Casimir inequalities for the spin-(1, 1, ½, 1, 1) Heisenberg chain of bow ties

Each cell n ∈ ℤ has spins aₙ, bₙ, cₙ, dₙ and fₙ of lengths 1, 1, ½, 1 and 1 (ħ = 1), and

H = Σₙ [2 (aₙ·cₙ + bₙ·cₙ + cₙ·dₙ + cₙ·fₙ) − 2 (aₙ·bₙ + dₙ·fₙ) + dₙ·aₙ₊₁ + fₙ·bₙ₊₁].

Bound the ground-state energy per cell, e, in exact rationals by adding angular momenta.

Bounds and percentage ranges are rounded outwards (lower ends down, upper ends up), but a fraction's decimal after ≈ is rounded to the nearest. The gap and percentages come from the printed bounds.

Averaged over n, let x = ⟨aₙ·cₙ + bₙ·cₙ + cₙ·dₙ + cₙ·fₙ⟩/4, y = ⟨aₙ·bₙ + dₙ·fₙ⟩/2 and z = ⟨dₙ·aₙ₊₁ + fₙ·bₙ₊₁⟩/2, so that e = 8x − 4y + 2z. A block here is two groups of spins, with one coupling inside each and one between them. The pairs in a group of total length A add up to [A(A + 1) − Σs(s + 1)]/2, and groups of lengths A ≥ B have a scalar product in [−B(A + 1), AB]. A block's lowest level, averaged over its images under the lattice's symmetries, is a linear inequality on the means, and a linear program combines these.

Single bonds give x ≥ −1, y ≤ 1 and z ≥ −2, so e ≥ −8 − 4 − 4 = −16.

Blocks of three spins:
- c₁·(a₁ + b₁) ≥ −½×(2 + 1), so x ≥ −3/4 (the last optimum had −1).
- d₁·(c₁ + a₂) ≥ −1×(3/2 + 1), so x + z ≥ −5/2 (was −3).
Then e = 6x + 2(x + z) − 4y ≥ −9/2 − 5 − 4 = −27/2 = −13.5. An optimal point is x = −3/4, y = 1, z = −7/4.

Blocks of four spins:
- c₁·(a₁ + b₁ + d₁) ≥ −½×(3 + 1), so x ≥ −2/3 (was −3/4).
Then e = 6x + 2(x + z) − 4y ≥ −4 − 5 − 4 = −13. An optimal point is x = −2/3, y = 1, z = −11/6.

Blocks of five spins:
- c₁·(a₁ + b₁ + d₁ + f₁) ≥ −½×(4 + 1), so x ≥ −5/8 (was −2/3).
Then e = 6x + 2(x + z) − 4y ≥ −15/4 − 5 − 4 = −51/4 = −12.75. An optimal point is x = −5/8, y = 1, z = −15/8. Such blocks of six gain nothing in x, y and z alone.

All two-group blocks of up to six among seven consecutive spins (ordered a₁, b₁, c₁, d₁, f₁, a₂, …), with 12 unknowns, stay at −51/4.

From above, take products of blocks in which two groups at full length are coupled to their least total spin. The projection theorem gives the moments, and a bond between blocks has their product. Periods of 1 and 2 cells were searched.
- Single spins, repeated every two cells: point a₁, b₁, d₁, f₁, c₂ up and c₁, a₂, b₂, d₂, f₂ down. Then x = −1/2, y = 1 and z = −1, so e ≤ −10.
- Pairs: nothing lower was found.
- Up to five spins, repeated every two cells: couple a₁ + b₁ + d₁ + f₁ (spin 4) with c₁ to total spin 7/2, pointing up, so that, for example, ⟨a₁·c₁⟩ = −5/8, ⟨aᶻ₁⟩ = 35/36 and ⟨cᶻ₁⟩ = −7/18; likewise a₂ + b₂ + d₂ + f₂ with c₂, pointing down. Then x = −5/8, y = 1 and z = −1225/1296, so e ≤ −7057/648 ≈ −10.8904.

Numerically, locally translation-invariant density matrices on 8 spins certify e ≥ −11.715 (2 s for the best cluster tried), and a matrix-product state of bond dimension 32 certifies e ≤ −11.552 (3 s). The gap between the rational bounds −51/4 and −7057/648 is 1.86, about 16% of |e| ≈ 11.552. By the numerical bounds, the rational lower bound's own error is 55 to 65% of that gap.

The matrix-product state has x = −0.60035, y = 0.98026 and z = −1.41445 (uncertified). Its excess over −51/4 is the sum of each inequality's slack times its multiplier:

inequality | slack | multiplier | product
x ≥ −5/8 | 0.02465 | 6 | 0.1479
x + z ≥ −5/2 | 0.48520 | 2 | 0.9704
y ≤ 1 | 0.01974 | 4 | 0.0790

These products, from the rounded means, add up to 1.1973.

With coupling J on the z bonds, e = 8x − 4y + 2Jz. The inequalities above give:

J | optimal x, y, z | e ≥
0 to 4 | −5/8, 1, −15/8 | −9 − (15/4)J
4 to 8 | −1/2, 1, −2 | −8 − 4J